A particle in a convex hexagon

The vertices are A(0, 0), B(3, 1), C(5, 3), D(4, 5), E(1, 5) and F(0, 3). Bound the lowest eigenvalue λ of the continuum −∇² with hard walls.

Bounds are rounded outwards (lower ones down, upper ones up), and mean energies are rounded up. Gaps and errors come from the printed bounds.

Each side has a linear function d that vanishes on it, and a point's distance from it is d/|∇d|.

side | function | length | value at (2, 3) | length/distance
AB | d₁ = 3y − x | √10 | 7 | 10/7
BC | d₂ = y + 2 − x | 2√2 | 3 | 4/3
CD | d₃ = 13 − 2x − y | √5 | 6 | 5/6
DE | d₄ = 5 − y | 3 | 2 | 3/2
EF | d₅ = 2x + 3 − y | √5 | 4 | 5/4
FA | d₆ = x | 3 | 2 | 3/2

The area is S = 17.5, the perimeter P = 16.463, and the last column adds up to Q = 7.8452. As 2d₂ + d₄ + d₅ = 12, the inradius is R ≤ 12/(2√2 + 1 + √5) ≤ 1.979. With j = 2.4048255… the first zero of J₀, the classical inequalities for convex regions give:

name | inequality | bound
Hersch | λ ≥ (π/2R)² | 0.6300
Makai | λ ≥ (πP/4S)² | 0.5459
Faber–Krahn | λ ≥ πj²/S | 1.038
Pólya–Szegő | λ ≤ j²Q/2S | 1.297
Pólya | λ ≤ (πP/2S)² | 2.184

Next, |∇ψ|² = (2/3)(∂yψ)² + (1/4)(∂xψ − ∂yψ)² + (1/12)(3∂xψ + ∂yψ)². The longest chords in these directions are (14/3)×(0, 1) (between E and (1, 1/3)), 3×(1, −1) (between E and (4, 2)) and (5/3)×(3, 1) (between C and (0, 4/3)). On a chord t×v, the squared derivative along v costs at least π²/t², so λ ≥ π²(3/98 + 1/36 + 3/100) ≥ 0.8723.

Barta's bound is the infimum of −∇²φ/φ for a positive φ. With φ = d₁^0.5 d₂^0.5 d₃^0.6 d₄^0.7 d₅^0.3 d₆^0.7 that ratio is

2.5/d₁² + 0.5/d₂² + 1.2/d₃² + 0.21/d₄² + 1.05/d₅² + 0.21/d₆² − 2/(d₁d₂) + 0.6/(d₁d₃) + 2.1/(d₁d₄) + 1.5/(d₁d₅) + 0.7/(d₁d₆) − 0.6/(d₂d₃) + 0.7/(d₂d₄) + 0.9/(d₂d₅) + 0.7/(d₂d₆) − 0.84/(d₃d₄) + 1.08/(d₃d₅) + 1.68/(d₃d₆) − 0.42/(d₄d₅) − 0.84/(d₅d₆).

Exact Bernstein coefficients on 17 triangles show it to be at least 0.708. At (2.2, 3.2), where d = (7.4, 3, 5.4, 1.8, 4.2, 2.2), it is 0.7102. This bound is below Faber–Krahn's.

Crouzeix–Raviart elements prove λ₂ ≥ 2.44, so Temple's bound is mean − variance/(2.44 − mean). The trial states are d₁d₂d₃d₄d₅d₆ times a polynomial. The mean energy and variance below belong to the polynomial that is best for Temple, and Rayleigh's upper bound has its own.

degree | terms | mean | variance | Temple | Rayleigh | gap/Rayleigh | time
0 | 1 | 1.205 | 0.802 | 0.555 | 1.205 | 54% | 5 ms
1 | 3 | 1.341 | 0.6736 | 0.728 | 1.201 | 39% | 6 ms
2 | 6 | 1.350 | 0.588 | 0.810 | 1.163 | 30% | 8 ms
4 | 15 | 1.479 | 0.504 | 0.954 | 1.150 | 17% | 10 ms
6 | 28 | 1.528 | 0.466 | 1.017 | 1.146 | 11% | 20 ms
8 | 45 | 1.553 | 0.4474 | 1.048 | 1.1440 | 8.4% | 50 ms

Lehmann–Goerisch with 786 quintic finite-element functions gives 1.142590 ≤ λ ≤ 1.142592. Measured from the latter, Temple's error at degree 8 is about 67 times Rayleigh's. At F, with 153.4°, ψ grows as r^1.17, but these polynomials as r².